A strict-correlation bound on the ground state of three electrons hopping on 5 sites of a square lattice

A finite lattice model has three spin-polarized electrons, at most one per site. The sites are A (0,0), B (1,0), C (2,0), D (3,0), E (0,1):

  A B C D
  E

The Coulomb pair energy 60/r is rounded to w = 60, 42, 30, 27, 20, 19 at squared distances r² = 1, 2, 4, 5, 9, 10. A uniform field, adding 3 per unit of the first coordinate, gives the rounded site energies v = A 0, B 3, C 6, D 9, E 0. With n_i counting the particles on site i, the Hamiltonian is Ĥ = T + Σ v_i n_i + W, where W is the total repulsion and T hops with amplitude −t = −15 along the bonds AB, AE, BC, CD. E₀ is its lowest eigenvalue.

Bounds are rounded outwards (lower ones down, upper ones up). Gaps come from the printed numbers.

The pair energies are
   B  C  D  E
A 60 30 20 60
B    60 30 42
C       60 27
D          19

Upper bounds. Without hopping, the best configuration (list of occupied sites) is BDE, with repulsion 30 + 42 + 19 = 91 and site energy 12, so E₀ ≤ 103. A trial vector from diagonalizing 10 states gives E₀ ≤ 75.43, with ⟨n⟩ = A 0.38, B 0.65, C 0.24, D 0.88, E 0.85. Gaps are relative to the 27.57 that hopping gains.

Lower bounds. For any potential u, Ĥ = (T + Σ (v_i + u_i) n_i) + (W − Σ u_i n_i). The first part describes free fermions, and is at least the sum of its lowest filled levels, which are rounded down here. The second is classical, and is at least its minimum over the 10 configurations.
1. Take u = 0. The filled levels sum to −23.39 − 11.08 + 3.97 = −30.50. The classical minimum is 91, at BDE. So E₀ ≥ 60.50 (gap 54%).
2. Take u = −v, which leaves bare hopping. The filled levels sum to −25.99 − 15.00 + 0.00 = −40.99. The classical minimum is 91 + 12 = 103, at BDE. So E₀ ≥ 62.01 (gap 49%).
3. Take the mean field of the trial occupations, Σ_{j≠i} w_ij ⟨n_j⟩, rounded and shifted: u = (57, 41, 68, 0, 15). The filled levels sum to 5.33 + 9.49 + 33.26 = 48.08. The classical minimum is 117 − 140 = −23, at ACE. So E₀ ≥ 25.08 (gap 183%).
4. Maximize over u, which is Kohn–Sham theory with the strictly correlated functional, and round: u = (24, 17, 19, 0, 7). The filled levels sum to −7.14 − 0.82 + 12.61 = 4.65. The classical minimum is 110 − 43 = 67, at ACD (tied with ACE and BDE). So E₀ ≥ 71.65 (gap 14%).

Before u is rounded, mixtures of the free ground states and of the classical minima share one density, A 0.35, B 0.65, C 0.35, D 0.82, E 0.84 (uncertified; rounding makes them total 3.01). The determinant of the filled levels is itself a trial state, with energy at most 76.5. The gap of 3.78 has two sources: the trial vector lies 0.83 above step 4's sum of levels and 2.95 above its classical minimum. Eight of the vector's likeliest configurations are
configuration | repulsion W | Σu | W − Σu above its minimum | probability
BDE | 30 + 42 + 19 = 91 | 24 | 0 | 0.479
ADE | 20 + 60 + 19 = 99 | 31 | 1 | 0.177
ABD | 60 + 20 + 30 = 110 | 41 | 2 | 0.101
CDE | 60 + 27 + 19 = 106 | 26 | 13 | 0.085
BCE | 60 + 42 + 27 = 129 | 43 | 19 | 0.059
ACE | 30 + 60 + 27 = 117 | 50 | 0 | 0.049
ACD | 30 + 20 + 60 = 110 | 43 | 0 | 0.038
ABC | 60 + 30 + 60 = 150 | 60 | 23 | 0.010

Changing the hopping, with u optimized anew and each gap relative to that hopping's gain:
t | E₀ ≥, with u = 0 | E₀ ≥, best u | E₀ ≤ | gap
1 | 93.6 | 102.570 | 102.675 | 32%
3 | 91.0 | 99.87 | 100.56 | 28%
10 | 73.9 | 84.32 | 87.16 | 18%
15 | 60.5 | 71.65 | 75.43 | 14%
30 | 19.7 | 32.35 | 37.10 | 7.2%
100 | −171.3 | −155.91 | −151.61 | 1.7%